The Neumann gap of a polyomino of 18 squares

· · A B C · · · ·
D E F G H I J K L
· M N O P Q · R ·

With ∂ψ/∂n = 0 on the boundary of these 18 unit squares, the continuum −∇² has λ₁ = 0. Bound λ₂. Where does the comparison with a graph lose?

Bounds are rounded outwards (lower ones down, upper ones up). Widths come from the printed bounds.

Let m be the mean of ψ on a square. Over adjacent pairs, Σ(m − m′)² ≤ ∫|∇ψ|², and the variance within the squares is at most ∫|∇ψ|²/π². Adding the variances between and within them gives 1/λ₂ ≤ 1/a + 1/π², where a is the gap of the squares' graph Laplacian.

Dropping AF, BG, EM, FN, GO and IQ leaves a tree. Join every pair of squares by its path. By Cauchy–Schwarz, 18/a is at most the largest total length of the paths through one link.

link | smaller side | sizes | each side's summed distances to it | total length
HI | IJKLR | 5, 13 | 9, 28 | 5×13 + 13×9 + 5×28 = 322
HP | MNOPQ | 5, 13 | 7, 30 | 5×13 + 13×7 + 5×30 = 306
IJ | JKLR | 4, 14 | 5, 41 | 4×14 + 14×5 + 4×41 = 290
GH | DEFG | 4, 14 | 6, 32 | 4×14 + 14×6 + 4×32 = 268
JK | KLR | 3, 15 | 2, 55 | 3×15 + 15×2 + 3×55 = 240
FG | DEF | 3, 15 | 3, 46 | 3×15 + 15×3 + 3×46 = 228
OP | MNO | 3, 15 | 3, 44 | 3×15 + 15×3 + 3×44 = 222
CH | ABC | 3, 15 | 3, 36 | 3×15 + 15×3 + 3×36 = 198
EF | DE | 2, 16 | 1, 61 | 2×16 + 16×1 + 2×61 = 170
NO | MN | 2, 16 | 1, 59 | 2×16 + 16×1 + 2×59 = 166
BC | AB | 2, 16 | 1, 51 | 2×16 + 16×1 + 2×51 = 150
DE | D | 1, 17 | 0, 77 | 17 + 77 = 94
MN | M | 1, 17 | 0, 75 | 17 + 75 = 92
KL | L | 1, 17 | 0, 71 | 17 + 71 = 88
KR | R | 1, 17 | 0, 71 | 17 + 71 = 88
AB | A | 1, 17 | 0, 67 | 17 + 67 = 84
PQ | Q | 1, 17 | 0, 49 | 17 + 49 = 66

So a ≥ 9/161 and λ₂ ≥ 0.0555. The full Laplacian has the diagonal (2, 3, 2, 1, 3, 4, 4, 4, 3, 2, 3, 1, 2, 3, 3, 3, 2, 1). With 0.113 taken off it, the pivots are 1.89, 2.36, 1.46, 0.887, 1.76, 2.64, 2.71, 2.51, 2.49, 1.49, 2.21, 0.435, 1.15, 0.925, 0.197, −11.3, 2.08, 0.0019. Only P's is negative, so a > 0.113 and λ₂ ≥ 0.111. From above, try a bilinear ψ with these corner values:

  ·   ·  −8  −7  −5  −4   ·   ·   ·   ·
−12 −11  −9  −7  −4  −1   9  16  22  23
−12 −11 −10  −7  −4   1   6  18  21  23
  · −11 −10  −7  −4   1   2  21  21   ·

Summed from A to R, ∫|∇ψ|² = (16 + 40 + 52 + 6 + 16 + 40 + 54 + 106 + 364 + 568 + 132 + 16 + 6 + 54 + 54 + 150 + 94 + 36)/6 = 902/3, ∫ψ² = (2170 + 1210 + 466 + 4764 + 3790 + 2470 + 1116 + 196 + 682 + 5680 + 13404 + 17830 + 3972 + 2628 + 1116 + 156 + 268 + 14778)/36 = 19174/9 and ∫ψ = −1/4. Without its mean, ψ gives λ₂ ≤ 0.142. On triangles of diameter h, Crouzeix–Raviart elements with Liu's correction, and conforming linear ones, give these lower and upper bounds:

h | edges | lower | upper | width/upper | time
1 | 121 | 0.119 | 0.142 | 16% | 10 ms
1/2 | 458 | 0.1253 | 0.1342 | 6.6% | 30 ms
1/4 | 1780 | 0.1279 | 0.1314 | 2.7% | 60 ms
1/8 | 7016 | 0.1289 | 0.1304 | 1.2% | 0.4 s (also bounding λ₃ to λ₆)

Test each step on an accurate normalized trial state, of energy 0.1296 (uncertified). Its Σ(m − m′)² is 0.114, which is 88% of that energy. Its means carry 99.0% of the norm, and their Rayleigh quotient on the graph is 0.115, against a ≈ 0.113. The largest jumps in m are 0.18 at IJ, 0.15 at JK, 0.13 at HI and 0.079 at PQ.